Lehmann's bounds on three ¹A₁ levels of HeH₄⁴⁺ (fan of three triangles, R = 2 bohr)

Two electrons move in the continuum around fixed nuclei: H(1), H(2), H(3) and H(4) follow each other at steps of 60° on a circle of radius R about He, where R = 2. In atomic units Ĥ = h₁ + h₂ + 1/r₁₂, with h = −∇²/2 − 2/r_He − 1/r_H(1) − 1/r_H(2) − 1/r_H(3) − 1/r_H(4). Energies omit the nuclear repulsion, 3·1/2 + 4·2/2 + 2·1/3.464 + 1/4 ≈ 6.327. The point group is C2v, with He at (0, 0, −0.58), H(1) at (0, 2.00, −0.58) and H(2) at (0, 1.00, 1.15) and the others placed by symmetry. In the sector ¹A₁ (totally symmetric), the levels are E₀ ≤ E₁ ≤ …, with each multiplet counted once. Enclose the lowest few together.

Energy bounds are rounded outwards (lower ones and ρ down, upper ones up), and certified gaps are rounded up. Heights above E₀ and their percentages come from the printed bounds.

The states of h below −0.84 are counted by the eigenvalues above 1 of its Birman–Schwinger kernel. Expanding that in 1925 Sturmians, with a bound on the rest, shows that eigenvalue number 29 is at most 0.976, so there are only 28: 12×a₁ + 7×b₂ + 6×b₁ + 3×a₂. Gaussian orbitals |i⟩ approximate those, and b₁ + 2×a₁ + 2×b₂ more allow for correlation. Bounds on their residuals prove h ≥ Σ eᵢ|i⟩⟨i| − 0.84(1 − P), where P projects on all 33. These are the main ones used below, with their radius about the centre of charge, their mean inverse distance from each kind of centre (which shows where they sit) and their e:

orbital | √⟨r²⟩ | ⟨1/r_He⟩ | ⟨1/r_H(1)⟩ | ⟨1/r_H(2)⟩ | e
1a₁ | 1.00 | 1.94 | 0.50 | 0.53 | −4.035
2a₁ | 1.66 | 0.76 | 0.42 | 0.87 | −2.769
3a₁ | 2.24 | 0.61 | 0.74 | 0.43 | −2.260
4a₁ | 2.4 | 0.59 | 0.42 | 0.44 | −1.752
5a₁ | 2.5 | 0.55 | 0.36 | 0.45 | −1.548
6a₁ | 3.1 | 0.42 | 0.33 | 0.42 | −1.437

Without repulsion a configuration has its bare energy, the sum of its e. A state with an electron outside P is only known to lie above −4.035 − 0.84 = −4.875, a ceiling on every bound from these orbitals. Bazley's projection restores part of the repulsion: by Cauchy–Schwarz, 1/r₁₂ is at least the operator that is (Q r₁₂ Q)⁻¹ on a set Q of configurations and 0 elsewhere, so that replacement lowers every level.

Alone in Q, a configuration is lifted by 1/⟨r₁₂⟩, which is less than its true ⟨1/r₁₂⟩, while the others stay at their bare energies. The lowest few are:

sector | configuration | bare | ⟨r₁₂⟩ | bare + 1/⟨r₁₂⟩ | ⟨1/r₁₂⟩
¹A₁ | (1a₁)² | −4.035 − 4.035 = −8.070 | 1.132 | −7.19 | 1.21
¹A₁ | 1a₁ 2a₁ | −4.035 − 2.769 = −6.804 | 1.835 | −6.26 | 0.753
¹A₁ | 1a₁ 3a₁ | −4.035 − 2.260 = −6.295 | 2.181 | −5.84 | 0.598
¹A₁ | 1a₁ 4a₁ | −4.035 − 1.752 = −5.787 | 2.277 | −5.35 | 0.588
¹A₁ | 1a₁ 5a₁ | −4.035 − 1.548 = −5.583 | 2.541 | −5.19 | 0.523
¹A₁ | (2a₁)² | −2.769 − 2.769 = −5.538 | 1.917 | −5.02 | 0.693
¹A₁ | 1a₁ 6a₁ | −4.035 − 1.437 = −5.472 | 3.151 | −5.15 | 0.411

That projection supplies a ρ ≤ Eₙ. Take the lowest n Ritz functions ψ of K correlated Gaussians, with upper bounds λ and residuals r = (Ĥ − λ)ψ. If their matrix of (Ĥ − x)(Ĥ − ρ) has k negative eigenvalues, then at least k levels lie between x and ρ, so Eₙ₋ₖ > x. That is Lehmann's bound. Even with half its kinetic energy, h is certified to stay above −6.8. So with T the electrons' kinetic energy and any s > 0, Ĥ + c ≥ (T + s)/2 for c = 13.6 + s/2. Dividing the product by Ĥ + c gives a weighted bound, in which (ρ + c)μ takes the place of ‖r‖² when x is near λ, for a certified μ ≥ 2⟨r|(T + s)⁻¹|r⟩. For comparison, "one by one" estimates the gap from applying that to single functions from the top down, each taking as its ρ the better of the result for the level above and Bazley's bound on it.

¹A₁ has 14·15/2 (a₁⊗a₁) + 9·10/2 (b₂⊗b₂) + 7·8/2 (b₁⊗b₁) + 3·4/2 (a₂⊗a₂) = 184 configurations. With Q made from the lowest orbitals:

orbitals | size of Q | E₀ ≥ | E₁ ≥ | E₂ ≥ | E₃ ≥
1 | 1 | −7.187 | −6.804 | −6.295 | −5.787
2 | 3 | −7.168 | −6.295 | −6.211 | −5.787
3 | 4 | −7.164 | −6.295 | −6.208 | −5.787
4 | 7 | −7.150 | −6.204 | −5.812 | −5.787
6 | 10 | −7.146 | −6.202 | −5.808 | −5.787
9 | 20 | −7.135 | −6.187 | −5.807 | −5.472
13 | 34 | −7.129 | −6.173 | −5.804 | −5.326
28 | 133 | −7.119 | −6.163 | −5.789 | −5.310
30 | 153 | −7.104 | −6.160 | −5.785 | −5.297
33 | 184 | −7.082 | −6.140 | −5.775 | −5.296

Take n = 3, ρ = −5.296, s = 5 and c = 16.1. In brackets is each Ritz value's gap to its weighted lower bound, with both rounded outwards:

K | λ₀ | λ₁ | λ₂ | seconds
6 | −6.923 (3.024) | −5.946 (2.396) | −5.576 (2.294) | 0.4
12 | −6.982 (0.418) | −6.036 (1.091) | −5.690 (1.245) | 0.7
24 | −7.008 (0.084) | −6.072 (0.325) | −5.715 (0.659) | 1.7
48 | −7.013 (0.024) | −6.084 (0.082) | −5.730 (0.211) | 4.5
96 | −7.0152 (0.0047) | −6.087 (0.020) | −5.735 (0.036) | 17
192 | −7.01557 (0.00066) | −6.0882 (0.0031) | −5.7357 (0.0055) | 69

At K = 192, the certified gaps compare with the estimates from the matrix's diagonal alone:

level | ‖r‖²/(ρ − λ) | unweighted gap | μ(ρ + c)/(ρ − λ) | weighted gap | one by one
E₀ | 0.251/1.71957 ≈ 0.15 | 0.15 | 0.000103·10.804/1.71957 ≈ 0.00065 | 0.00066 | 0.0011
E₁ | 0.325/0.7922 ≈ 0.41 | 0.43 | 0.000216·10.804/0.7922 ≈ 0.0029 | 0.0031 | 0.0064
E₂ | 0.327/0.4397 ≈ 0.74 | 0.73 | 0.000218·10.804/0.4397 ≈ 0.0054 | 0.0055 | 0.0054

level | leading configurations (uncertified) | best enclosure | height above E₀
E₀ | (1a₁)² 91%, 1a₁ 2a₁ 5% | [−7.01623, −7.01557] | —
E₁ | 1a₁ 2a₁ 87% | [−6.0913, −6.0882] | [0.92427, 0.92803] (±0.20%)
E₂ | 1a₁ 3a₁ 90% | [−5.7412, −5.7357] | [1.27437, 1.28053] (±0.24%)